Two electrons in Li₄¹⁰⁺, with neighbouring nuclei 0.4 bohr apart

Nuclei of charges 3, 3, 3 and 3 are fixed in order round a square of side 0.4 bohr. In atomic units and in the continuum, an electron has h = −∇²/2 − Σ Zₖ/rₖ. Bound the lowest level E of H = h₁ + h₂ + 1/r₁₂.

Final and intermediate bounds are rounded outwards (lower ones down, upper ones up). Gaps come from the printed bounds.

1. The united atom. Sharing the kinetic energy and the repulsion as 1/4, 1/4, 1/4, 1/4 makes H an average of ions of charge 12. Their bare ground state has ⟨r₁₂⟩ = 35/192, so Bazley's projection gives E ≥ −144 + min(192/35, 54) = −4848/35 ≥ −138.52.

2. The two lowest levels e₁ and e₂ of h. With K = (κ² − ∇²)/2, each 1/rₖ is K/κ on e^(−κrₖ) and at most K/(2κ) on its K-orthogonal complement (Coulomb Sturmians). In K's inner product their normalized overlap is S = (1 + κd)e^(−κd) at distance d. So h's nth level is at least −κ²/2 if Σ Zₖ + λₙ ≤ 2κ, where λₙ is the nth largest eigenvalue of SₖₗZₗ.
At κ = 8.09, S is at most 0.1666 (d = 0.4) and 0.0574 (d = 0.4√2), and λ₁ is at most the largest row sum:
nuclei 1, 2, 3 and 4: 3 + 6·0.1666 + 3·0.0574 ≤ 4.172
As 12 + 4.172 ≤ 2·8.09, e₁ ≥ −8.09²/2 ≥ −32.73.
At κ = 7.39, S, rounded up by less than 0.001, is 0.206 and 0.080, and by interlacing λ₂ is at most the largest absolute row sum after subtracting 0.205 from every S:
nuclei 1, 2, 3 and 4: 3·0.795 + 6·0.001 + 3·0.126 = 2.769
As 12 + 2.769 ≤ 2·7.39, e₂ ≥ −27.31. Without repulsion, E ≥ −2·32.73 = −65.46.

3. Projecting on the unknown orbital. With Δ = e₂ − e₁, the dipole sum rule limits each coordinate's variance in h's ground state to 1/(2Δ), so ⟨r₁₂⟩ ≤ √(3/Δ) for two electrons in it. Bazley's bound 2e₁ + min(√(Δ/3), Δ) rises with both levels, so their lower bounds may stand in.
E ≥ −2·32.73 + min(√(5.42/3), 5.42) ≥ −64.12.

4. A trial state. Put both electrons in (1 + s)e^(−s) at the centre of charge, with s = 6r. Its kinetic energy is (3/14)·6², its self-repulsion is (5373/12544)·6, and its potential is 6·v(s), with v = 1/s − (1/s + 19/14 + 5s/7 + s²/7)e^(−2s).
Charge 12 at distance 0.4√(1/2): s ≤ 1.6971 and v ≥ 0.46940.
So E ≤ (3/7)·6² − 12·(12·0.46940) + (5373/12544)·6 ≤ −49.59.

Result: −64.12 ≤ E ≤ −49.59. Relative to the trial state's total binding, 49.59, the gaps are 179% (united atom), 32.0% (no repulsion) and 29.3% (sum rule). A Gaussian basis gives e₁ ≈ −27.33 and e₂ ≈ −17.09 (uncertified), with which step 3 would give −52.81.

Second case. Nuclei of charges 3, 3, 3 and 3 are fixed in order round a square of side 0.6 bohr.

1. The united atom. As in the last case.

2. The two lowest levels e₁ and e₂ of h.
At κ = 7.69, S is at most 0.0557 (d = 0.6) and 0.0111 (d = 0.6√2), and λ₁ is at most the largest row sum:
nuclei 1, 2, 3 and 4: 3 + 6·0.0557 + 3·0.0111 ≤ 3.368
As 12 + 3.368 ≤ 2·7.69, e₁ ≥ −7.69²/2 ≥ −29.57.
At κ = 7.49, S, rounded up by less than 0.001, is 0.062 and 0.013, and by interlacing λ₂ is at most the largest absolute row sum after subtracting 0.061 from every S:
nuclei 1, 2, 3 and 4: 3·0.939 + 6·0.001 + 3·0.049 = 2.97
As 12 + 2.97 ≤ 2·7.49, e₂ ≥ −28.06. Without repulsion, E ≥ −2·29.57 = −59.14.

3. Projecting on the unknown orbital.
E ≥ −2·29.57 + min(√(1.51/3), 1.51) ≥ −58.44.

4. A trial state. Put both electrons in (1 + s)e^(−s) at the centre of charge, with s = 4.6r. Its kinetic energy is (3/14)·4.6², its self-repulsion is (5373/12544)·4.6, and its potential is 4.6·v(s), with v = 1/s − (1/s + 19/14 + 5s/7 + s²/7)e^(−2s).
Charge 12 at distance 0.6√(1/2): s ≤ 1.9517 and v ≥ 0.43555.
So E ≤ (3/7)·4.6² − 9.2·(12·0.43555) + (5373/12544)·4.6 ≤ −37.04.

Result: −58.44 ≤ E ≤ −37.04. Relative to the trial state's total binding, 37.04, the gaps are 274% (united atom), 59.7% (no repulsion) and 57.8% (sum rule). A Gaussian basis gives e₁ ≈ −20.80 and e₂ ≈ −15.19 (uncertified), with which step 3 would give −40.23.